Whole electrons as constraints: propynal (HCCCHO) as the C3–O bond stretches, (8e, 8o)

The model geometry is planar Cs, with these bond lengths in Å: C1–C2 1.20; C2–C3 1.43; C3–O 1.19; C1–H1 1.05; C3–H2 1.12. Angles: C2–C1–H1 180°, C1–C2–C3 180°, O–C3–C2 126°, H2–C3–C2 112°. From there C3–O is set to r = 1.19, 2.4, 3 and 3.8 Å, the pieces moving rigidly. At each point H is the Coulomb Hamiltonian of 8 electrons in the 8 active orbitals of a ¹A′ CASSCF/cc-pVDZ solution, with 10 inner orbitals (10 a′) kept full. This finite model is defined by its integrals in double precision, and its lower bounds say nothing about the continuum.

The active orbitals are rotated to diagonalize their Löwdin population on one side of the bond, A (C1, C2, C3, H1 and H2), assigned to A if that exceeds ½, and made natural within each side. At 3.8 Å, A has orbitals 1, 2, 3, 4, 5 and 6 of these (Cs labels):
1 (a″): π(C1–C2); C2 2p 50%, C1 2p 43%
2 (a′): in-plane π(C1–C2); C2 2p 49%, C1 2p 45%
3 (a′): on C3; C3 2p 66%, C3 2s 23%
4 (a″): π on C3; C3 2p 82%, C1 2p 16%
5 (a″): π*(C–C); C2 2p 50%, C1 2p 41%
6 (a′): in-plane π*(C1–C2); C2 2p 49%, C1 2p 46%
7 (a′): O 2p
8 (a″): O 2pπ

E(r) is H's lowest singlet eigenvalue, in millihartree (mEh) from −189.695 hartree, and the stretching energy is E(3.8 Å) − E(1.19 Å). Do the density-matrix lower bounds share out fractions of an electron, and what does it buy to forbid that?

Energy bounds are rounded outwards (lower ones down, upper ones up). The gaps and percentages that follow come from the printed numbers.

⟨H⟩ is linear in the one- and two-electron density matrices (the moments), so its minimum under conditions that every state obeys is a lower bound, here certified in interval arithmetic. The minimizing moments are called the optimum. With annihilators a, occupations n = a†a and their total N, ⟨B†B⟩ ≥ 0 for any linear combination B of monomials aa (D), a†a† (Q) or a†a (G). For aaa (T1) or a†aa (T2), the three-electron terms cancel in ⟨B†B + BB†⟩ ≥ 0. The moments are spin-invariant, and obey the sum rules ⟨X(N − 8)⟩ = ⟨XS_z⟩ = 0 for X = 1 or a†a.

A count K, meaning a sum of occupations with integer coefficients, has integer eigenvalues, so ⟨(K − j)(K − j − 1)⟩ ≥ 0 for every whole j. This cut is linear in the moments. It says that if ⟨K⟩ has the fractional part f, then K's variance is at least f(1 − f), where G only asks for 0.

Full CI gives a numerically exact trial state Ψ, and a stretching energy of 233.221 mEh. Each lower bound below is followed by its gap to the trial energy, as a share of that. N_A counts the active electrons on A, and is listed by its mean and variance (rounded and uncertified). A ! marks a variance that no state could have.
r | E ≤ | N_A in Ψ | E ≥ by DQG | its N_A | E ≥ by DQG+T1+T2 | its N_A
1.19 Å | 0.231 | 5.672, 0.621 | −7.73 (3.4%) | 5.673, 0.604 | −0.615 (0.36%) | 5.672, 0.619
2.4 Å | 221.86 | 5.966, 0.075 | 198.0 (10%) | 5.911, 0.074 ! | 218.67 (1.4%) | 5.943, 0.074
3 Å | 231.92 | 5.997, 0.010 | 212.70 (8.2%) | 5.941, 0.012 ! | 229.82 (0.90%) | 5.984, 0.010 !
3.8 Å | 233.452 | 6.000, 0.000 | 215.57 (7.7%) | 5.945, 0.001 ! | 231.657 (0.77%) | 5.990, 0.000 !
So at 3.8 Å, DQG and DQG+T1+T2 share the charge between the sides as no state or mixture of states could.

At 3.8 Å, Ψ has the leading weights |22110011⟩ 0.923, |11111111⟩ 0.015, |20110211⟩ 0.014, |12111011⟩ 0.013 (digits are occupations), and the mean occupations 1.94, 1.94, 1.00, 1.00, 0.06, 0.06, 1.00, 1.00. The DQG optimum has 1.91, 1.90, 1.01, 0.98, 0.07, 0.07, 1.03, 1.03. A search over coefficients 0 and ±1 now adds, at first one at a time, cuts that are violated by over 0.001 (n with no arrow counts both spins). Each line describes the optimum under the cuts above it, only the first few are shown, and a sum marked ≈ was taken before rounding. From DQG, each line's cut is the best of up to six tried, except an opening one for N_A.

From DQG, where E ≥ 215.57:
K = N_A = n₁ + n₂ + n₃ + n₄ + n₅ + n₆ has the mean 5.945 and the variance 0.001, below 0.945×0.055 = 0.052 (in Ψ, 6.000 and 0.000). Imposing ⟨(K − 5)(K − 6)⟩ ≥ 0 gives E ≥ 218.31, with 15% of the gap closed.
K = n₁ + n₂ + n₅ + n₆ has the mean 3.984 and the variance 0.004, below 0.984×0.016 = 0.016 (in Ψ, 3.997 and 0.013). Imposing ⟨(K − 3)(K − 4)⟩ ≥ 0 gives E ≥ 218.43, with 16% of the gap closed so far.
K = n₁↑ + n₄↑ + n₅↑ has the mean 1.498 and the variance 0.236, below 0.498×0.502 = 0.250 (in Ψ, 1.500 and 0.253). Imposing ⟨(K − 1)(K − 2)⟩ ≥ 0 gives E ≥ 218.80, with 18% of the gap closed so far.
K = n₂ + n₃ + n₆ + n₇ + n₈ − n₁ − n₅ has the mean 3.0138 and the variance 0.0065, below 0.0138×0.9862 = 0.0136 (in Ψ, 3.0000 and 0.0219). Imposing ⟨(K − 3)(K − 4)⟩ ≥ 0 gains next to nothing.

From DQG+T1+T2, where E ≥ 231.657:
K = N_A = n₁ + n₂ + n₃ + n₄ + n₅ + n₆ has the mean 5.9899 and the variance 0.0005, below 0.9899×0.0101 = 0.0100 (in Ψ, 5.9999 and 0.0004). Imposing ⟨(K − 5)(K − 6)⟩ ≥ 0 gives E ≥ 231.815, with 8.8% of the gap closed.

At 2.4 Å, the orbitals are 1 [π(C1–C2), a″], 2 [in-plane π(C1–C2), a′], 3 [π on C3, a″], 4 [on C3, a′], 5 [π*(C–C), a″], 6 [in-plane π*(C1–C2), a′], 7 [O 2p, a′] and 8 [O 2pπ, a″], with the first 6 on A. Ψ has the leading weights |22110011⟩ 0.851, |22100021⟩ 0.044, |22120001⟩ 0.018, |11111111⟩ 0.014, and the mean occupations 1.94, 1.94, 0.99, 0.98, 0.06, 0.06, 1.03, 1.01. The DQG optimum has 1.91, 1.91, 0.95, 1.00, 0.07, 0.07, 1.05, 1.04.

From DQG, where E ≥ 198.0:
K = N_A = n₁ + n₂ + n₃ + n₄ + n₅ + n₆ has the mean 5.9110 and the variance 0.0745, below 0.9110×0.0890 = 0.0811 (in Ψ, 5.9662 and 0.0748). Imposing ⟨(K − 5)(K − 6)⟩ ≥ 0 gains next to nothing.
K = n₄ + n₇ + n₈ − n₁ − n₅ has the mean 1.102 and the variance 0.022, below 0.102×0.898 = 0.092 (in Ψ, 1.013 and 0.031). Imposing ⟨(K − 1)(K − 2)⟩ ≥ 0 gives E ≥ 198.7, with 2.9% of the gap closed so far.
K = n₄ + n₇ has the mean 2.034 and the variance 0.009, below 0.034×0.966 = 0.033 (in Ψ, 2.003 and 0.010). Imposing ⟨(K − 2)(K − 3)⟩ ≥ 0 gives E ≥ 198.8, with 3.4% of the gap closed so far.
K = n₁↑ + n₃↑ + n₅↑ has the mean 1.476 and the variance 0.230, below 0.476×0.524 = 0.249 (in Ψ, 1.496 and 0.252). Imposing ⟨(K − 1)(K − 2)⟩ ≥ 0 gives E ≥ 199.3, with 5.4% of the gap closed so far.
K = n₁ + n₂ + n₅ + n₆ has the mean 3.959 and the variance 0.023, below 0.959×0.041 = 0.039 (in Ψ, 3.996 and 0.014). Imposing ⟨(K − 3)(K − 4)⟩ ≥ 0 gives E ≥ 199.4, with 5.9% of the gap closed so far.

From DQG+T1+T2, where E ≥ 218.67:
K = n₄ + n₇ + n₈ has the mean 3.0358 and the variance 0.0310, below 0.0358×0.9642 = 0.0345 (in Ψ, 3.0118 and 0.0218). Imposing ⟨(K − 3)(K − 4)⟩ ≥ 0 gives E ≥ 218.69, with 0.6% of the gap closed.
K = n₂↓ + n₄ + n₆ + n₇ has the mean 3.0419 and the variance 0.0381, below 0.0419×0.9581 = 0.0401 (in Ψ, 3.0322 and 0.0341). Imposing ⟨(K − 3)(K − 4)⟩ ≥ 0 gains next to nothing.

The lower bounds after up to 41 such cuts each (at most 12 a round), with the share of each gap that the cut for N_A alone closes, and that all of them close (– if the search found none violated by over 0.001 at the start, or there was no gap):
r | DQG and cuts | N_A alone | all cuts | DQG+T1+T2 and cuts | N_A alone | all cuts
1.19 Å | −7.70 (3.4%) | – | 0.4% | −0.615 (0.36%) | – | –
2.4 Å | 200.0 (9.4%) | 0% (E ≥ 198.0) | 8.4% | 218.69 (1.4%) | – | 0.6%
3 Å | 215.36 (7.1%) | 7.9% (E ≥ 214.22) | 14% | 229.90 (0.87%) | 1.9% (E ≥ 229.86) | 3.8%
3.8 Å | 218.95 (6.2%) | 15% (E ≥ 218.31) | 19% | 231.815 (0.70%) | 8.8% (E ≥ 231.815) | 8.8%

At 3.8 Å, DQG with cuts (22 s, the whole search included) is still looser than DQG+T1+T2 without (9.3 s). In this orbital space the stretching energy is at least 215.57 − 0.231 = 215.339 mEh by DQG, and at least 231.815 − 0.231 = 231.584 by DQG+T1+T2 and cuts.